Temple and Schur bounds for Fe₄ as a sulfide-bridged chain

All 4 sites are Fe²⁺ (s = 2). H = Σ J Sᵢ·Sⱼ over 3 bonds (model values, cm⁻¹):
J = 55 on 3–4
J = 50 on 2–3
J = 40 on 1–2
Bound E(S), the lowest energy of total spin S, and find the ground state's spin.

Bounds are rounded outwards (lower ones down, upper ones up), and the squared elements w and the terms of Schur's sum are rounded up. Errors and differences come from the printed numbers.

With S(…) summing spins, H is H₀ = 50 S(2,4)·S₃ plus V = 40 S₁·S₂ + 5 S₃·S₄. If S(2,4) and S(2,3,4) have spins a and b, H₀ has Kambe's levels ε = −25 a(a+1) + 25 b(b+1) − 150. Piece by piece,
  40 S₁·S₂ ≥ −40×2×(2 + 1) = −240
  5 S₃·S₄ ≥ −5×2×(2 + 1) = −30
So V ≥ −240 − 30 = −270.

By Weyl, a sector's nth level is at least its nth ε − 270; ρ is this bound for n = 2. Its first Kambe state has ⟨H⟩ = η ≥ E, where each bond of V adds J × projection factors × the dot product of the groups it joins. V's squared elements w to other states follow from 6j symbols, and only nonzero ones are listed. Temple gives E ≥ η − Σw/(ρ − η) if η < ρ. The Schur complement gives E ≥ L if L < ρ and Σ w/(ε − 270 − L) ≤ η − L.

S = 0, 5 multiplets: (a, b) = (4, 2) at ε = −500, (3, 2) at −300, (2, 2) at −150, (1, 2) at −50, …
  η = −500 + 40×(5/6)×(−6) + 5×(1/2)×(−10) = −725, and ρ = −570.
  To (3, 2) at −300: w = (40 + 5)²×9/7 < 2603.6
  Temple: E ≥ −725 − 2603.6/155 ≥ −741.80.
  Schur: L = −740.29 works, as 2603.6/170.29 ≤ 15.2893 ≤ 15.29.

S = 1, 12 multiplets: (a, b) = (4, 2) at ε = −500, (3, 1) at −400, (4, 3) at −350, (3, 2) at −300, …
  η = −500 + 40×(5/6)×(−5) + 5×(1/2)×(−10) = −2075/3, between −691.6667 and −691.6666, and ρ = −670.
  To (3, 1) at −400: w = 40²×81/70 < 1851.5
  To (4, 3) at −350: w = 40²×5/9 < 888.89
  To (3, 2) at −300: w = (5×40 + 6×5)²×1/28 < 1889.3
  To (3, 3) at −150: w = 40²×1/105 < 15.239
  Temple: E ≥ −691.6667 − 4644.929/21.6666 ≥ −906.05, worse than Weyl's −770.
  Schur: L = −737.82 works, as 1851.5/67.82 + 888.89/117.82 + 1889.3/167.82 + 15.239/317.82 ≤ 27.3003 + 7.5445 + 11.2579 + 0.048 = 46.1507 ≤ 46.1533.

S = 2, 16 multiplets: (a, b) = (4, 2) at ε = −500, (3, 1) at −400, (4, 3) at −350, (2, 0) at −300, …
  η = −500 + 40×(5/6)×(−3) + 5×(1/2)×(−10) = −625, and ρ = −670.
  To (3, 1) at −400: w = 40²×27/10 = 4320
  To (4, 3) at −350: w = 40²×10/7 < 2286
  To (3, 2) at −300: w = (40 + 2×5)²×9/28 < 803.6
  To (3, 3) at −150: w = 40²×6/245 < 39.19
  Temple fails, as η ≥ ρ.
  Schur: L = −727.16 works, as 4320/57.16 + 2286/107.16 + 803.6/157.16 + 39.19/307.16 ≤ 75.578 + 21.333 + 5.114 + 0.128 = 102.153 ≤ 102.16.

S = 3, 17 multiplets: (a, b) = (4, 2) at ε = −500, (3, 1) at −400, (4, 3) at −350, (3, 2) at −300, …
  η = −500 + 0 + 5×(1/2)×(−10) = −525, and ρ = −670.
  To (3, 1) at −400: w = 40²×108/35 < 4937.2
  To (4, 3) at −350: w = 40²×15/7 < 3428.6
  To (3, 2) at −300: w = 5²×9/7 < 32.143
  To (3, 3) at −150: w = 40²×9/245 < 58.776
  Temple fails, as η ≥ ρ.
  Schur: L = −705.34 works, as 4937.2/35.34 + 3428.6/85.34 + 32.143/135.34 + 58.776/285.34 ≤ 139.7058 + 40.1758 + 0.2375 + 0.206 = 180.3251 ≤ 180.34.

Diagonalization certifies −734.2220 ≤ E(0) ≤ −734.2219. Errors from that upper end, relative to η − E ≈ −725 + 734.2219 = 9.2219, with Schur and Ritz keeping the lowest Kambe states exactly:
  Weyl: ≥ −770 (388%)
  Temple: ≥ −741.80 (82%)
  1 state: ≥ −740.29 (66%), ≤ −725 (100%)
  2 states: ≥ −734.54 (3.4%), ≤ −733.71 (5.6%)
  3 states: ≥ −734.236 (0.15%), ≤ −734.197 (0.27%)
  4 states: ≥ −734.2228 (<0.01%), ≤ −734.2206 (0.014%)
Second-order perturbation theory, −725 − 2603.6/200 ≈ −738.02, is too low by 41% of η − E.

For other spins Weyl gives E(4) ≥ −770 from (4, 2), E(5) ≥ −620 from (4, 3), E(6) ≥ −420 from (4, 4), and no less for the rest. Schur improves that to E(4) ≥ −633.67. That leaves S = 0 and 1 open. With every sector diagonalized, E(0) ≤ −734.2219 and any other spin has E ≥ −712.519, so 0 is lowest, by at least 21.7029 cm⁻¹.